A Delsarte–Yudin test of the axes through a Reed–Solomon code of length 5 and dimension 3 over GF(5) as a ground state of 1/r² on ℝP¹⁹

N = 125 undirected axes in ℝ²⁰ act as classical particles. Two at an angle θ have the distance r = sin θ. The energy E sums 1/r² over all 7750 pairs, and E₀ is its minimum. The candidate is the axes through the values of all polynomials of degree below 3 over GF(5) at 5 fixed points, with each symbol replaced by a vertex of a regular simplex in ℝ⁴ centred at 0 and the whole vector normalized.

Bounds are rounded outwards (lower ones down, upper ones up). Unlike other decimals, differences from a bound (also as percentages) use its printed value.

Words that differ in w places have the inner product 1 − (1/4)w. Any 3 symbols determine a word, so inclusion–exclusion counts its partners as 40 at w = 3, 40 at w = 4, 44 at w = 5. For axes these inner products are squared.

With t = cos²θ, a pair has f(t) = 1/(1 − t). The zonal polynomials of ℝP¹⁹ are P₁ = (20t − 1)/19, P₂ = (176t² − 44t + 1)/133, P₃ = (5824t³ − 3120t² + 360t − 5)/3059, … Decimals are calculated from unrounded values, and then rounded.
t | partners n | f | P₁ | P₂ | P₃
0 | 40 | 1 | −1/19 | 1/133 | −5/3059
1/16 | 84 | 16/15 | 1/76 | −17/2128 | 431/195776
So E/N = ½ Σ n f = 324/5. The candidate's structure factors S_k = 1 + Σ n P_k are S₁ = 0, S₂ = 335/532, S₃ = 54795/48944, so it's a 1-design. Any configuration's S_k are sums of squares, and for h = Σ c_k P_k,
2E/N = 125c₀ − h(1) + Σ n (f − h) + Σ_(k≥1) c_k S_k.
A bound needs h ≤ f and c₁, c₂, … ≥ 0.

Interpolating f at its own 0, 1/16, 1/16 gives Newton coefficients 1, 16/15, 256/225, and h = 13087/12375 + (152/125) P₁ + (2128/2475) P₂. It proves E₀/N ≥ 64.5292, and misses the candidate by (c₂S₂)/2 ≈ 0.271.

With S₁ = 0 the 124 partners have the mean t = 21/496, so Jensen's inequality suggests a tangent nearby. At t = 1/24, f = 24/23 and f′ = 576/529, so the tangent is h = 2784/2645 + (2736/2645) P₁. The slack f − h = (576/529)(t − 1/24)²/(1 − t) is nonnegative on [0, 1). Hence E₀/N ≥ (125c₀ − h(1))/2 = (125 × 2784/2645 − 48/23)/2, and
64.7410 ≤ E₀/N ≤ 64.8000.

These bounds differ by 0.0590, which is 7.0% of the 0.847 saved over random positions. Of the slack, 64.1% comes from t = 0 and 35.9% from t = 1/16. The candidate is not a ground state: numerical descent reaches a verified E/N ≤ 64.7770, which is below the candidate's E/N by 0.0230, or 39% of the gap. So 64.7410 ≤ E₀/N ≤ 64.7770.